Temple's inequality for atoms coupled to cavities on two triangles that share a side

The bonds ⟨ij⟩ are 1–2, 1–3, 2–3, 2–4, 3–4. N bosonic excitations hop by −Σ t(bᵢ†bⱼ + bⱼ†bᵢ). On sites 1 and 4 a two-level atom holds at most one, at energy δ, and elsewhere a cavity holds any number, at energy 0. Enclose the lowest eigenvalue E₀ for
  (a) N = 4; t = 2 on 2–3 and 1 elsewhere; δ = 1
  (b) N = 4; t = 1; δ = 2

Bounds on energies and overlaps are rounded outwards (lower ones down, upper ones up). Percentages come from the rounded numbers as printed.

(a) Use the symmetric wavefunction ψ of the N positions, labelled by the sites' occupations. A hop from a site with n bosons then carries a factor n. No off-diagonal element is positive, so by Perron–Frobenius some ground state is nonnegative and has every symmetry. Up to the site permutations (1 4) and (2 3), the amplitudes (with their weights) are ψ₁ on 1300 (16), ψ₂ on 1210 (48), ψ₃ on 1201 (24), ψ₄ on 1111 (24), ψ₅ on 0400 (2), ψ₆ on 0310 (8), ψ₇ on 0220 (6). The weight w counts the configurations that share an amplitude, times N!/Π nᵢ!. H is symmetric for the squared norm Σ wψ², and ⟨H⟩ = Σ wψ(Hψ)/Σ wψ². On the amplitudes, H acts as
  (Hψ)₁ = ψ₁ − 6ψ₂ − 3ψ₃ − ψ₅ − ψ₆
  (Hψ)₂ = −2ψ₁ − 3ψ₂ − ψ₃ − 2ψ₄ − ψ₆ − ψ₇
  (Hψ)₃ = −2ψ₁ − 2ψ₂ + 2ψ₃ − 4ψ₄
  (Hψ)₄ = −4ψ₂ − 4ψ₃ + 2ψ₄
  (Hψ)₅ = −8ψ₁ − 8ψ₆
  (Hψ)₆ = −2ψ₁ − 6ψ₂ − 2ψ₅ − 6ψ₇
  (Hψ)₇ = −8ψ₂ − 8ψ₆

Delete row and column 6. What is left maps (3, 3, 2, 2, 3, 3) to (−24, −24, −16, −16, −24, −24), so none of its levels is below the smallest entry-by-entry ratio of the second vector to the first (Barta). By interlacing, the second level of these equations is at least β = −8. Then ⟨(H − E₀)(H − β)⟩ ≥ 0 gives E₀ ≥ ⟨H⟩ − σ²/(β − ⟨H⟩), for a state of variance σ² with ⟨H⟩ < β (Temple), while E₀ ≤ ⟨H⟩.

ψ = (2, 2, 1, 1, 4, 4, 4) has Hψ = (−21, −21, −10, −10, −48, −48, −48), and
  ⟨ψ|ψ⟩ = 64 + 192 + 24 + 24 + 32 + 128 + 96 = 560
  ⟨ψ|Hψ⟩ = −672 − 2016 − 240 − 240 − 384 − 1536 − 1152 = −6240
  ⟨Hψ|Hψ⟩ = 7056 + 21168 + 2400 + 2400 + 4608 + 18432 + 13824 = 69888
So ⟨H⟩ = −6240/560 = −78/7 ≤ −11.1428 and σ² = 69888/560 − (6240/560)² ≈ 0.6367. In terms of the three sums, Temple's bound is (β⟨ψ|Hψ⟩ − ⟨Hψ|Hψ⟩)/(β⟨ψ|ψ⟩ − ⟨ψ|Hψ⟩), so E₀ ≥ [−8·(−6240) − 69888]/[−8·560 + 6240] = −624/55 ≥ −11.3455.

ψ = (5, 5, 2, 2, 12, 12, 12) has Hψ = (−55, −55, −24, −24, −136, −136, −136), and
  ⟨ψ|ψ⟩ = 400 + 1200 + 96 + 96 + 288 + 1152 + 864 = 4096
  ⟨ψ|Hψ⟩ = −4400 − 13200 − 1152 − 1152 − 3264 − 13056 − 9792 = −46016
  ⟨Hψ|Hψ⟩ = 48400 + 145200 + 13824 + 13824 + 36992 + 147968 + 110976 = 517184
So ⟨H⟩ = −46016/4096 = −719/64 ≤ −11.2343 and σ² = 517184/4096 − (46016/4096)² ≈ 0.0544. Then E₀ ≥ [−8·(−46016) − 517184]/[−8·4096 + 46016] = −2329/207 ≥ −11.2513. This state's squared overlap with the ground state is at least (β − ⟨H⟩)/(β − E₀) (Eckart), and so by the lower bound at least 0.994.

Hence −11.2513 ≤ E₀ ≤ −11.2343, a gap of 0.15% of the trial energy's depth below the best unsymmetrized configuration (at 0). Numerically (uncertified) E₀ ≈ −11.2389, so the lower bound has 73% of the slack.

(b) Now
  (Hψ)₁ = 2ψ₁ − 3ψ₂ − 3ψ₃ − ψ₅ − ψ₆
  (Hψ)₂ = −ψ₁ − ψ₃ − 2ψ₄ − ψ₆ − ψ₇
  (Hψ)₃ = −2ψ₁ − 2ψ₂ + 4ψ₃ − 2ψ₄
  (Hψ)₄ = −4ψ₂ − 2ψ₃ + 4ψ₄
  (Hψ)₅ = −8ψ₁ − 4ψ₆
  (Hψ)₆ = −2ψ₁ − 6ψ₂ − ψ₅ − 3ψ₇
  (Hψ)₇ = −8ψ₂ − 4ψ₆

Delete row and column 6. What is left maps (3, 3, 2, 2, 5, 5) to (−14, −14, −8, −8, −24, −24), so β = −24/5.

ψ = (2, 2, 1, 1, 4, 4, 4) has Hψ = (−13, −13, −6, −6, −32, −32, −32), and
  ⟨ψ|ψ⟩ = 64 + 192 + 24 + 24 + 32 + 128 + 96 = 560
  ⟨ψ|Hψ⟩ = −416 − 1248 − 144 − 144 − 256 − 1024 − 768 = −4000
  ⟨Hψ|Hψ⟩ = 2704 + 8112 + 864 + 864 + 2048 + 8192 + 6144 = 28928
So ⟨H⟩ = −4000/560 = −50/7 ≤ −7.1428 and σ² = 28928/560 − (4000/560)² ≈ 0.6367. Then E₀ ≥ [−(24/5)·(−4000) − 28928]/[−(24/5)·560 + 4000] = −304/41 ≥ −7.4147.

ψ = (5, 5, 2, 2, 12, 12, 12) has Hψ = (−35, −35, −16, −16, −88, −88, −88), and
  ⟨ψ|ψ⟩ = 400 + 1200 + 96 + 96 + 288 + 1152 + 864 = 4096
  ⟨ψ|Hψ⟩ = −2800 − 8400 − 768 − 768 − 2112 − 8448 − 6336 = −29632
  ⟨Hψ|Hψ⟩ = 19600 + 58800 + 6144 + 6144 + 15488 + 61952 + 46464 = 214592
So ⟨H⟩ = −29632/4096 = −463/64 ≤ −7.2343 and σ² = 214592/4096 − (29632/4096)² ≈ 0.0544. Then E₀ ≥ [−(24/5)·(−29632) − 214592]/[−(24/5)·4096 + 29632] = −5653/779 ≥ −7.2568. This state's squared overlap with the ground state is at least 0.990.

Hence −7.2568 ≤ E₀ ≤ −7.2343, a gap of 0.31% of the trial energy's depth below the best unsymmetrized configuration (at 0). Numerically E₀ ≈ −7.2389, so the lower bound has 80% of the slack.